Eight s and d bosons between the U(5) and SU(3) limits: the lowest L = 6 level

In the interacting boson model of a nucleus, eight bosons occupy one s and five d states. With n_d the number of d bosons, d̃_m = (−1)^m d_(−m) and T_k = [d† × d̃] coupled to rank k,
H = 30 n_d − Q·Q + 2 T₃·T₃, Q = d†s + s†d̃ − (√7/2) T₂,
in units of the quadrupole strength. Bound E, the lowest energy with angular momentum L = 6.

After allowing for any numerical error, bounds are rounded outwards (lower ones down, upper ones up), and gaps come from the printed numbers. In the pair matrices, diagonal elements are rounded down, and the others away from zero.

Q is a generator of SU(3), and Q·Q = C/2 − 3L(L + 1)/8, with the Casimir C = λ² + μ² + λμ + 3λ + 3μ. Also T₃·T₃ = τ(τ + 3)/2 − L(L + 1)/10, with τ the d bosons' seniority. So at L = 6, H = f − 0.5 C, with f = 30 n_d + τ(τ + 3) + 7.35, and E is at least the sum of the parts' minima. This L allows τ = 3, 4, 5, 6, 7, … with n_d = τ, τ + 2, …, and f is least at n_d = 3, τ = 3. With C ≤ 16·19 (at λ = 16, μ = 0), E ≥ 115.35 − 152 ≥ −36.65.

H is also a sum over 28 pairs, once one-body terms are shared among 7 partners. On the pair states (s², d²) of spin 0, (sd, d²) of spin 2 and d² of spin 4, the pair Hamiltonian, rounded so that its lowest eigenvalues can only fall, is [−1.4286, −4.4722; −4.4722, −0.5143], [1.5785, 3.7417; 3.7417, 12.5357] and 7.9857, with lowest eigenvalues ≥ −5.467, 0.4226 and 7.9857. So E ≥ 28·(−5.467) ≥ −153.08. Fixing ⟨L·L⟩ = 42 gives −33.48. That optimum is no state, since its unrounded moments give ⟨|d†s − s†d̃|²⟩ ≈ −26 and ⟨T₃·T₃⟩ ≈ −0.99.

Squares of one-body operators can't be negative, so they can be subtracted from H first, as can any multiple of L·L − 42, which vanishes in this sector. The best choice, rounded, is O₁†·O₁ + 0.99 (L·L − 42), with O₁ = −0.5 d†s + 1.2 s†d̃ + 0.1 (√7/2) T₂. The pair matrices become [−0.3008, −1.7889; −1.7889, 10.7021], [0.1382, 3.6107; 3.6107, 17.8546] and −0.5729, with lowest eigenvalues ≥ −0.5844, −0.5695 and −0.5729. So E ≥ 28·(−0.5844) ≥ −16.37. Unrounded, the bound is −16.25. Reoptimized, it falls to −32.58 without the squares of rank 2, while any other one kind can be left out to these digits.

The lowest L = 6 states of the three symmetry limits, and diagonalization (52 states), give upper bounds. The relaxations' moments are uncertified.
source | bound on E | ⟨n_d⟩ | ⟨n_d²⟩ | ⟨Q·Q⟩ | ⟨T₃·T₃⟩
U(5) vibrator | ≤ 33.36 | 3.00 | 9.00 | 66.25 | 4.80
O(6) γ-soft rotor | ≤ 39.26 | 4.11 | 18.31 | 93.68 | 4.80
SU(3) rotor | ≤ 44.18 | 5.44 | 31.17 | 136.25 | 8.54
diagonalization | ≤ 11.07 | 3.63 | 14.04 | 110.09 | 6.05
with squares (30 ms) | ≥ −16.25 | 2.02 | 12.46 | 81.91 | 2.58
pairs and L·L (20 ms) | ≥ −33.48 | 2.43 | 19.44 | 104.40 | −0.99
So −16.25 ≤ E ≤ 11.07, with the lower bound from the unrounded squares, which aren't printed. Relative to the quadrupole energy 110.09, the gaps are 43% for the separate Casimirs, 40% for pairs with ⟨L·L⟩ fixed and 25% with squares. Those last two fix only the mean of L·L, and mixing 21/136 of the true L = 16 level into the L = 0 one meets that at the energy (21/136)·223.60 + (115/136)·(−56.11) ≈ −12.92, which no positivity condition could exclude.

Two lower bounds and the upper bound, for even L up to 8:
L | Casimirs | with squares | E ≤
0 | −152.00 | −57.55 | −56.11
2 | −116.95 | −51.72 | −39.65
4 | −78.50 | −37.98 | −17.18
6 | −36.65 | −16.25 | 11.07
8 | 8.60 | 13.50 | 44.56
E(2) − E(0) lies between 4.39 and 17.90, and the ratio [E(4) − E(0)]/[E(2) − E(0)] between 1.09 and 8.87.